From DQ towards DQG, one inequality at a time: the silylperoxy radical (H₃SiOO), (7e, 5o)

The model geometry is Cs, with these bond lengths in Å: O1–O2 1.32; Si–O2 1.74; Si–H1 1.48; Si–H2, Si–H3 1.48. Angles: O1–O2–Si 108°, H1–Si–O2 104°, H2–Si–O2 108°. Dihedrals: H2–Si–O2–O1 −61°, H1–Si–O2–O1 180°. H is the Coulomb Hamiltonian of 7 electrons in the 5 natural orbitals of a ²A″ CASSCF/def2-SVP solution, with 13 inner orbitals (11 a′, 2 a″) kept full. This finite model is defined by its integrals in double precision, and its lower bounds say nothing about the continuum.

Orbitals (Cs labels; main atomic weights):
1 (a″): π(O1–O2); O2 2p 85%, O1 2p 12%
2 (a′): σ(O1–O2); O1 2p 64%, O2 2p 22%
3 (a′): σ(Si–H1); H1 1s 55%, Si 3p 32%
4 (a″): O1 2p
5 (a′): σ*(Si–H1); H1 1s 41%, Si 3p 28%

The determinant Φ with occupations |22210⟩ and unpaired spins up lies at −440.0759 hartree. E is H's lowest doublet eigenvalue, in millihartree (mEh) from there, and −E will be called the correlation energy. Starting from the DQ lower bound, how much does each short violated inequality of type G buy?

Energy bounds are rounded outwards (lower ones down, upper ones up). The gaps and percentages that follow come from the printed numbers.

⟨H⟩ is linear in the one- and two-electron density matrices (the moments), so its minimum under conditions that every state obeys is a lower bound, here certified in interval arithmetic. The minimizing moments are called the optimum. With annihilators a, occupations n = a†a and their total N, ⟨B†B⟩ ≥ 0 for any linear combination B of monomials aa (D), a†a† (Q) or a†a (G). With S_z = S = 1/2, the sum rules are ⟨X(N↑ − 4)⟩ = ⟨X(N↓ − 3)⟩ = ⟨XS₊⟩ = 0 for X = 1 or a†a.

Full CI (20 ²A″ functions) gives a state Ψ with the leading weights |22210⟩ 0.9905, |22012⟩ 0.0091, |11221⟩ 0.0003 and occupations 2.000, 2.000, 1.982, 1.000, 0.019. Ψ proves E ≤ −13.7298 and is numerically exact, so a lower bound's gap to that is its own slack. DQ gives E ≥ −14.008, a gap of 2.0% of the correlation energy, and DQG gives E ≥ −13.7318 (0.015%, in 0.06 s). Each step below finds a few monomials that expose a violation in the last optimum, imposes the condition on all their combinations (a small block of its matrix), and minimizes again. Progress is given as a share of the way from DQ to DQG. Moments are uncertified, and those of the DQ optimum include the occupations 2.000, 1.999, 1.982, 1.001, 0.019.

Step 1. The optimum violates G on orbitals 1 [π(O1–O2)], 3 [σ(Si–H1)], 4 [O1 2p] and 5 [σ*(Si–H1)]. Take B₁ = a†₅↓a₃↓, B₂ = a†₃↑a₅↑ and B₃ = a†₁↓a₄↓.
rounded mean of | Ψ | DQ
B₁†B₁ = n₃↓(1−n₅↓) = n₃↓ − n₃↓n₅↓ | 0.9907 | 0.9905
B₂†B₂ = (1−n₃↑)n₅↑ = n₅↑ − n₃↑n₅↑ | 0.0091 | 0.0090
B₃†B₃ = (1−n₁↓)n₄↓ = n₄↓ − n₁↓n₄↓ | 0.0003 | 0.0005
B₁†B₂ = a†₃↓a₅↓a†₃↑a₅↑ = a†₃↑a†₃↓a₅↓a₅↑ | −0.0951 | −0.0951
B₁†B₃ = a†₃↓a₅↓a†₁↓a₄↓ = a†₁↓a†₃↓a₅↓a₄↓ | 0.0009 | 0.0113
B₂†B₃ = a†₅↑a₃↑a†₁↓a₄↓ = −a†₁↓a†₅↑a₄↓a₃↑ | −0.0001 | 0.0002
For B = B₁ + 8B₂ − 7B₃, the last column gives ⟨B†B⟩ = 0.9905 + 64×0.0090 + 49×0.0005 − 16×0.0951 − 14×0.0113 − 112×0.0002 = −0.1112, against 0.0648 in Ψ. Then E ≥ −13.950, up by 0.058, and 21% of the way.

Step 2. The optimum violates G on orbitals 3 [σ(Si–H1)] and 5 [σ*(Si–H1)]. Take B₁ = a†₅↑a₃↑ and B₂ = a†₃↓a₅↓.
rounded mean of | Ψ | after step 1
B₁†B₁ = n₃↑(1−n₅↑) = n₃↑ − n₃↑n₅↑ | 0.99068 | 0.99067
B₂†B₂ = (1−n₃↓)n₅↓ = n₅↓ − n₃↓n₅↓ | 0.00914 | 0.00884
B₁†B₂ = a†₃↑a₅↑a†₃↓a₅↓ = a†₃↑a†₃↓a₅↓a₅↑ | −0.09512 | −0.09508
In the last column the cross term's size exceeds the Cauchy–Schwarz limit √(0.99067×0.00884) = 0.09358. For B = B₁ + 10B₂, ⟨B†B⟩ = 0.99067 + 100×0.00884 − 20×0.09508 = −0.02693, against 0.00228 in Ψ. Then E ≥ −13.920, up by 0.030, and 32% of the way.

Step 3. The optimum violates G on orbitals 1 [π(O1–O2)], 3 [σ(Si–H1)], 4 [O1 2p] and 5 [σ*(Si–H1)]. Take B₁ = a†₅↑a₃↑, B₂ = a†₃↓a₅↓ and B₃ = a†₁↓a₄↓.
rounded mean of | Ψ | after step 2
B₁†B₁ = n₃↑(1−n₅↑) = n₃↑ − n₃↑n₅↑ | 0.9907 | 0.9906
B₂†B₂ = (1−n₃↓)n₅↓ = n₅↓ − n₃↓n₅↓ | 0.0091 | 0.0091
B₃†B₃ = (1−n₁↓)n₄↓ = n₄↓ − n₁↓n₄↓ | 0.0003 | 0.0003
B₁†B₂ = a†₃↑a₅↑a†₃↓a₅↓ = a†₃↑a†₃↓a₅↓a₅↑ | −0.0951 | −0.0951
B₁†B₃ = a†₃↑a₅↑a†₁↓a₄↓ = a†₁↓a†₃↑a₅↑a₄↓ | 0.0013 | 0.0062
B₂†B₃ = a†₅↓a₃↓a†₁↓a₄↓ = −a†₁↓a†₅↓a₄↓a₃↓ | −0.0001 | 0.0005
For B = B₁ + 8B₂ − 7B₃, the last column gives ⟨B†B⟩ = 0.9906 + 64×0.0091 + 49×0.0003 − 16×0.0951 − 14×0.0062 − 112×0.0005 = −0.0767, against 0.0592 in Ψ. Then E ≥ −13.916, up by 0.004, and 33% of the way.

Step 4. The optimum violates G on orbitals 1 [π(O1–O2)], 2 [σ(O1–O2)], 4 [O1 2p] and 5 [σ*(Si–H1)]. Take B₁ = a†₄↓a₁↓, B₂ = a†₂↓a₅↓ and B₃ = a†₂↑a₅↑.
rounded mean of | Ψ | after step 3
B₁†B₁ = n₁↓(1−n₄↓) = n₁↓ − n₁↓n₄↓ | 0.99967 | 0.99964
B₂†B₂ = (1−n₂↓)n₅↓ = n₅↓ − n₂↓n₅↓ | 0.00016 | 0.00027
B₃†B₃ = (1−n₂↑)n₅↑ = n₅↑ − n₂↑n₅↑ | 0.00018 | 0.00020
B₁†B₂ = a†₁↓a₄↓a†₂↓a₅↓ = a†₁↓a†₂↓a₅↓a₄↓ | 0.01202 | 0.01603
B₁†B₃ = a†₁↓a₄↓a†₂↑a₅↑ = a†₁↓a†₂↑a₅↑a₄↓ | 0.01289 | 0.01633
B₂†B₃ = a†₅↓a₂↓a†₂↑a₅↑ = −a†₂↑a†₅↓a₅↑a₂↓ | 0.00015 | 0.00006
For B = B₁ − 20B₂ − 24B₃, the last column gives ⟨B†B⟩ = 0.99964 + 400×0.00027 + 576×0.00020 − 40×0.01603 − 48×0.01633 + 960×0.00006 = −0.14460, against 0.21183 in Ψ. Then E ≥ −13.850, up by 0.066, and 57% of the way.

Step 5. The optimum violates G on orbitals 1 [π(O1–O2)], 2 [σ(O1–O2)], 4 [O1 2p] and 5 [σ*(Si–H1)]. Take B₁ = a†₅↓a₂↓, B₂ = a†₅↑a₂↑ and B₃ = a†₁↓a₄↓.
rounded mean of | Ψ | after step 4
B₁†B₁ = n₂↓(1−n₅↓) = n₂↓ − n₂↓n₅↓ | 0.99070 | 0.99064
B₂†B₂ = n₂↑(1−n₅↑) = n₂↑ − n₂↑n₅↑ | 0.99068 | 0.99062
B₃†B₃ = (1−n₁↓)n₄↓ = n₄↓ − n₁↓n₄↓ | 0.00032 | 0.00028
B₁†B₂ = a†₂↓a₅↓a†₅↑a₂↑ = −a†₂↓a†₅↑a₅↓a₂↑ | 0.00015 | 0.00019
B₁†B₃ = a†₂↓a₅↓a†₁↓a₄↓ = a†₁↓a†₂↓a₅↓a₄↓ | 0.01202 | 0.01492
B₂†B₃ = a†₂↑a₅↑a†₁↓a₄↓ = a†₁↓a†₂↑a₅↑a₄↓ | 0.01289 | 0.01485
For B = B₁ + B₂ − 48B₃, the last column gives ⟨B†B⟩ = 0.99064 + 0.99062 + 2304×0.00028 + 2×0.00019 − 96×0.01492 − 96×0.01485 = −0.23116, against 0.32760 in Ψ. Then E ≥ −13.832, up by 0.018, and 64% of the way.

Step 6. The optimum violates G on orbitals 1 [π(O1–O2)], 3 [σ(Si–H1)], 4 [O1 2p] and 5 [σ*(Si–H1)]. Take B₁ = a†₄↓a₁↓, B₂ = a†₅↓a₃↓ and B₃ = a†₃↑a₅↑.
rounded mean of | Ψ | after step 5
B₁†B₁ = n₁↓(1−n₄↓) = n₁↓ − n₁↓n₄↓ | 0.99967 | 0.99956
B₂†B₂ = n₃↓(1−n₅↓) = n₃↓ − n₃↓n₅↓ | 0.99071 | 0.99065
B₃†B₃ = (1−n₃↑)n₅↑ = n₅↑ − n₃↑n₅↑ | 0.00914 | 0.00914
B₁†B₂ = a†₁↓a₄↓a†₅↓a₃↓ = −a†₁↓a†₅↓a₄↓a₃↓ | −0.00012 | −0.00113
B₁†B₃ = a†₁↓a₄↓a†₃↑a₅↑ = a†₁↓a†₃↑a₅↑a₄↓ | 0.00125 | 0.01199
B₂†B₃ = a†₃↓a₅↓a†₃↑a₅↑ = a†₃↑a†₃↓a₅↓a₅↑ | −0.09512 | −0.09511
For B = B₁ − 5B₂ − 52B₃, the last column gives ⟨B†B⟩ = 0.99956 + 25×0.99065 + 2704×0.00914 + 10×0.00113 − 104×0.01199 − 520×0.09511 = −0.21249, against 0.89078 in Ψ. Then E ≥ −13.820, up by 0.012, and 68% of the way.

Step 7. The optimum violates G on orbitals 1 [π(O1–O2)], 3 [σ(Si–H1)] and 4 [O1 2p]. Take B₁ = n₃↓, B₂ = n₃↑ and B₃ = a†₁↓a₄↓.
rounded mean of | Ψ | after step 6
B₁†B₁ = n₃↓ | 0.99086 | 0.99085
B₂†B₂ = n₃↑ | 0.99086 | 0.99084
B₃†B₃ = (1−n₁↓)n₄↓ = n₄↓ − n₁↓n₄↓ | 0.00032 | 0.00037
B₁†B₂ = n₃↑n₃↓ | 0.99086 | 0.99083
B₁†B₃ = n₃↓a†₁↓a₄↓ | 0.00002 | 0.00180
B₂†B₃ = n₃↑a†₁↓a₄↓ | 0.00001 | 0.00126
For B = B₁ − B₂ − B₃, the last column gives ⟨B†B⟩ = 0.99085 + 0.99084 + 0.00037 − 2×0.99083 − 2×0.00180 + 2×0.00126 = −0.00068, against 0.00030 in Ψ. Then E ≥ −13.819, up by 0.001, and 68% of the way.

Step 8. The optimum violates G on orbitals 1 [π(O1–O2)], 3 [σ(Si–H1)], 4 [O1 2p] and 5 [σ*(Si–H1)]. Take B₁ = a†₄↓a₁↓, B₂ = a†₅↑a₃↑ and B₃ = a†₃↓a₅↓.
rounded mean of | Ψ | after step 7
B₁†B₁ = n₁↓(1−n₄↓) = n₁↓ − n₁↓n₄↓ | 0.99967 | 0.99959
B₂†B₂ = n₃↑(1−n₅↑) = n₃↑ − n₃↑n₅↑ | 0.99068 | 0.99062
B₃†B₃ = (1−n₃↓)n₅↓ = n₅↓ − n₃↓n₅↓ | 0.00914 | 0.00913
B₁†B₂ = a†₁↓a₄↓a†₅↑a₃↑ = −a†₁↓a†₅↑a₄↓a₃↑ | −0.00009 | −0.00098
B₁†B₃ = a†₁↓a₄↓a†₃↓a₅↓ = a†₁↓a†₃↓a₅↓a₄↓ | 0.00095 | 0.01111
B₂†B₃ = a†₃↑a₅↑a†₃↓a₅↓ = a†₃↑a†₃↓a₅↓a₅↑ | −0.09512 | −0.09510
For B = B₁ − 6B₂ − 60B₃, the last column gives ⟨B†B⟩ = 0.99959 + 36×0.99062 + 3600×0.00913 + 12×0.00098 − 120×0.01111 − 720×0.09510 = −0.26353, against 0.96883 in Ψ. Then E ≥ −13.804, up by 0.015, and 74% of the way.

Step 9. The optimum violates G on orbitals 1 [π(O1–O2)], 3 [σ(Si–H1)] and 4 [O1 2p]. Take B₁ = a†₃↑a₃↓ and B₂ = a†₁↑a₄↓.
rounded mean of | Ψ | after step 8
B₁†B₁ = (1−n₃↑)n₃↓ = n₃↓ − n₃↑n₃↓ | 0.00000 | 0.00003
B₂†B₂ = (1−n₁↑)n₄↓ = n₄↓ − n₁↑n₄↓ | 0.00000 | 0.00000
B₁†B₂ = a†₃↓a₃↑a†₁↑a₄↓ = −a†₁↑a†₃↓a₄↓a₃↑ | 0.00000 | 0.00006
In the last column B₂ has a mean square of about zero, which by Cauchy–Schwarz leaves no room for such a cross term. For B = B₁ − B₂, ⟨B†B⟩ = 0.00003 + 0.00000 − 2×0.00006 = −0.00009, against 0.00000 in Ψ. Then E ≥ −13.804, with no visible gain.

Step 10. The optimum violates G on orbitals 1 [π(O1–O2)], 2 [σ(O1–O2)], 4 [O1 2p] and 5 [σ*(Si–H1)]. Take B₁ = a†₄↓a₁↓, B₂ = a†₅↓a₂↓ and B₃ = a†₂↑a₅↑.
rounded mean of | Ψ | after step 9
B₁†B₁ = n₁↓(1−n₄↓) = n₁↓ − n₁↓n₄↓ | 0.999672 | 0.999618
B₂†B₂ = n₂↓(1−n₅↓) = n₂↓ − n₂↓n₅↓ | 0.990700 | 0.990683
B₃†B₃ = (1−n₂↑)n₅↑ = n₅↑ − n₂↑n₅↑ | 0.000178 | 0.000208
B₁†B₂ = a†₁↓a₄↓a†₅↓a₂↓ = −a†₁↓a†₅↓a₄↓a₂↓ | −0.000034 | 0.000008
B₁†B₃ = a†₁↓a₄↓a†₂↑a₅↑ = a†₁↓a†₂↑a₅↑a₄↓ | 0.012894 | 0.013723
B₂†B₃ = a†₂↓a₅↓a†₂↑a₅↑ = a†₂↑a†₂↓a₅↓a₅↑ | −0.002661 | −0.006907
For B = 2B₁ − B₂ − 120B₃, the last column gives ⟨B†B⟩ = 4×0.999618 + 0.990683 + 14400×0.000208 − 4×0.000008 − 480×0.013723 − 240×0.006907 = −0.260397, against 0.724964 in Ψ. Then E ≥ −13.796, up by 0.008, and 77% of the way.

Some later steps, taken in the same way:
step | type | the block's lowest eigenvalue | E ≥ | of the way | gap over −E
15 | G | −0.000004 | −13.795 | 77% | 0.47%
20 | G | −0.000004 | −13.794 | 77% | 0.47%

At step 10, withdrawing the block of step 1, 2, 3, 4, 5, 6, 7, 8, 9 or 10 would cost 0.004, under 0.001, 0.004, 0.003, 0.044, 0.025, 0.002, 0.018, 0.001 or 0.008 mEh. After step 20 the search finds nothing more to add. After step 20, the whole matrix still has an eigenvalue of −0.00034 in G.